Order of two Bloch levels at M in a simple cubic lattice with space group Pm3̄m

A particle in the infinite continuum has H = −∇² + V, with

V = −0.5 C₁ + 0.3 C₂
C₁ = cos x + cos y + cos z
C₂ = cos 2x cos y + cos 2x cos z + cyclic

Lengths are in units of a/2π and energies of (2πħ/a)²/2m, for a cube of side a. Reciprocal vectors G = (h, j, l) have integer entries, and |G|² = h² + j² + l².

At Bloch vector k = (1/2, 1/2, 0), sector A is even under (x, y, z) → (y, x, z) and (x, y, −z), and odd under (−y, −x, z). Sector B is even under (−x, y, z), (−y, −x, z) and (−y, −x, −z). Bound their lowest levels, E_A and E_B, and Δ = E_B − E_A. “+ cyclic” adds the two images, under x → y → z → x, of all the terms before it in its sum.

Bounds are rounded outwards (lower ones down, upper ones up), and each term in a sum's upper bound is rounded up. Percentages, and bounds on Δ for this V, come from the printed numbers.

Term by term V ≥ −(0.5×3 + 0.3×6) = −3.3, and subdividing the cell proves V ≥ v = −1.26.

Sector A has symmetrized waves of kinetic energy 0.5, 1.5, 2.5, …, of which eight are needed.

function | kinetic energy t | mean square
f₁ = sin(x/2 + y/2) | 0.5 | 1/2
f₂ = sin(x/2 + y/2) cos z | 1.5 | 1/4
f₃ = sin(3x/2 + y/2) + sin(x/2 + 3y/2) | 2.5 | 1
f₄ = sin(3x/2 − y/2) cos z − sin(x/2 − 3y/2) cos z | 3.5 | 1/2
f₅ = sin(5x/2 − y/2) − sin(x/2 − 5y/2) | 6.5 | 1
f₆ = sin(3x/2 + y/2) cos 2z + sin(x/2 + 3y/2) cos 2z | 6.5 | 1/2
f₇ = sin(5x/2 + y/2) cos z + sin(x/2 + 5y/2) cos z | 7.5 | 1/2
f₈ = sin(5x/2 + 3y/2) + sin(3x/2 + 5y/2) | 8.5 | 1

C₁f₁ = f₂ + (1/2) f₃
C₂f₁ = −(1/4) f₃ − (1/2) f₄ + (1/4) f₅ + (1/2) f₆ + (1/2) f₇ + (1/4) f₈
Vf₁ = −0.5 f₂ − 0.325 f₃ − 0.15 f₄ + 0.075 f₅ + 0.15 f₆ + 0.15 f₇ + 0.075 f₈

So f₁ has energy θ = 0.5, and squared couplings (after normalization) w₂ = 0.5²/2 = 0.125, w₃ = 0.325²×2 = 0.21125, w₄ = 0.15² = 0.0225, w₅ = 0.075²×2 = 0.01125, w₆ = 0.15² = 0.0225, w₇ = 0.15² = 0.0225 and w₈ = 0.075²×2 = 0.01125. W = V − v is nonnegative with mean 1.26 in f₁, so Cauchy–Schwarz gives W ≥ |Wf₁⟩⟨Wf₁|/⟨f₁, Wf₁⟩ (Aronszajn). This rank-one term lifts the lowest level of −∇² + v from −0.76 to at least E, for any E between that and the next level, 0.24, at which Σ w/(t + v − E) ≤ 1.26²/(E + 0.76) − 1.26. At E = 0.02 the left side is 0.125/0.22 + 0.21125/1.22 + 0.0225/2.22 + 0.03375/5.22 + 0.0225/6.22 + 0.01125/7.22 ≤ 0.569 + 0.174 + 0.011 + 0.007 + 0.004 + 0.002 = 0.767 and the right is at least 0.775, so E_A ≥ 0.02. V averages 0 in f₂, so f₁ + u f₂ has energy (0.5 − 0.5 u + 0.75 u²)/(1 + 0.5 u²), and u = 0.45 gives E_A ≤ 0.39.

Sector B starts at t = 0.5, 1.5, 2.5, …, of which ten are needed.

function | t | mean square
g₁ = cos(x/2) cos(y/2) | 0.5 | 1/4
g₂ = cos(x/2) cos(y/2) cos z | 1.5 | 1/8
g₃ = cos(3x/2) cos(y/2) + cos(x/2) cos(3y/2) | 2.5 | 1/2
g₄ = cos(3x/2) cos(y/2) cos z + cos(x/2) cos(3y/2) cos z | 3.5 | 1/4
g₅ = cos(3x/2) cos(3y/2) | 4.5 | 1/4
g₆ = cos(x/2) cos(y/2) cos 2z | 4.5 | 1/8
g₇ = cos(5x/2) cos(y/2) + cos(x/2) cos(5y/2) | 6.5 | 1/2
g₈ = cos(3x/2) cos(y/2) cos 2z + cos(x/2) cos(3y/2) cos 2z | 6.5 | 1/4
g₉ = cos(5x/2) cos(y/2) cos z + cos(x/2) cos(5y/2) cos z | 7.5 | 1/4
g₁₀ = cos(5x/2) cos(3y/2) + cos(3x/2) cos(5y/2) | 8.5 | 1/2

C₁g₁ = g₁ + g₂ + (1/2) g₃
C₂g₁ = (1/4) g₃ + (1/2) g₄ + (1/2) g₅ + g₆ + (1/4) g₇ + (1/2) g₈ + (1/2) g₉ + (1/4) g₁₀
Vg₁ = −0.5 g₁ − 0.5 g₂ − 0.175 g₃ + 0.15 g₄ + 0.15 g₅ + 0.3 g₆ + 0.075 g₇ + 0.15 g₈ + 0.15 g₉ + 0.075 g₁₀

Here θ = 0.5 − 0.5 = 0, and w₂ = 0.5²/2 = 0.125, w₃ = 0.175²×2 = 0.06125, w₄ = 0.15² = 0.0225, w₅ = 0.15² = 0.0225, w₆ = 0.3²/2 = 0.045, w₇ = 0.075²×2 = 0.01125, w₈ = 0.15² = 0.0225, w₉ = 0.15² = 0.0225 and w₁₀ = 0.075²×2 = 0.01125. Now W has mean 0.76, and E = −0.24 lies between −0.76 and 0.24. The sum is 0.125/0.48 + 0.06125/1.48 + 0.0225/2.48 + 0.0675/3.48 + 0.03375/5.48 + 0.0225/6.48 + 0.01125/7.48 ≤ 0.261 + 0.042 + 0.010 + 0.020 + 0.007 + 0.004 + 0.002 = 0.346, against 0.76²/0.52 − 0.76 ≥ 0.35, so E_B ≥ −0.24. V averages −0.35 in g₂, so g₁ + u g₂ has energy (−0.5 u + 0.575 u²)/(1 + 0.5 u²), and u = 0.4 gives E_B ≤ −0.10.

So far −0.63 ≤ Δ ≤ −0.12, which already puts B lower. Now let P project on a sector's n functions of least kinetic energy, listed above or not. Ritz's upper bound ignores the rest. Schur's lower bound keeps the couplings to them, but lowers V to −1.26 among them. Aronszajn's lowers W = V + 1.26 ≥ 0 to WP(PWP)⁻¹PW, and also bounds the second level, which Temple's inequality needs.

sector | n | Ritz (upper) | Schur | Aronszajn | Temple | (upper − best lower)/splitting | time
A | 1 | 0.50 | −0.08 | 0.02 | −6.77 | 118% | 4 ms
A | 4 | 0.297 | 0.253 | 0.259 | 0.184 | 9.3% | 4 ms
A | 9 | 0.277 | 0.265 | 0.266 | 0.223 | 2.7% | 5 ms
A | 21 | 0.26818 | 0.26738 | 0.26740 | 0.26173 | 0.19% | 6 ms
A | 52 | 0.2674653 | 0.2674612 | 0.2674613 | 0.2673994 | 0.00098% | 11 ms
B | 1 | 0.00 | −0.31 | −0.24 | −0.66 | 59% | 5 ms
B | 3 | −0.115 | −0.146 | −0.145 | −0.228 | 7.4% | 4 ms
B | 7 | −0.126 | −0.143 | −0.142 | −0.203 | 3.9% | 4 ms
B | 16 | −0.140479 | −0.140545 | −0.140543 | −0.141175 | 0.016% | 5 ms
B | 38 | −0.1405384 | −0.1405401 | −0.1405401 | −0.1405652 | 0.00042% | 7 ms

Hence −0.4080054 ≤ Δ ≤ −0.4079997, and B is lower. Among all the levels at this k (uncertified), E_A is shared by bands 2 and 3 and E_B is band 1.

First-order perturbation theory gives Δ = −0.5. Second order gives 0.5 − 0.125/1 − 0.21125/2 − 0.0225/3 − 0.03375/6 − 0.0225/7 − 0.01125/8 ≈ 0.2516 for A, which is provably too low, by about 3.9% of |Δ|. For B it gives 0 − 0.125/1 − 0.06125/2 − 0.0225/3 − 0.0675/4 − 0.03375/6 − 0.0225/7 − 0.01125/8 ≈ −0.1902, which is provably too low, by about 12% of |Δ|.

By Hellmann–Feynman, ⟨C⟩ is a level's slope in that term's amplitude. Every term has mean 0 in f₁. The means in the converged states are uncertified, and the last column is proved.

term | mean in state A | in g₁ | in state B | Δ without the term
C₁ | 0.72 | 1 | 1.42 | [−0.0128, −0.0127]
C₂ | −0.26 | 0 | −0.09 | [−0.493, −0.492]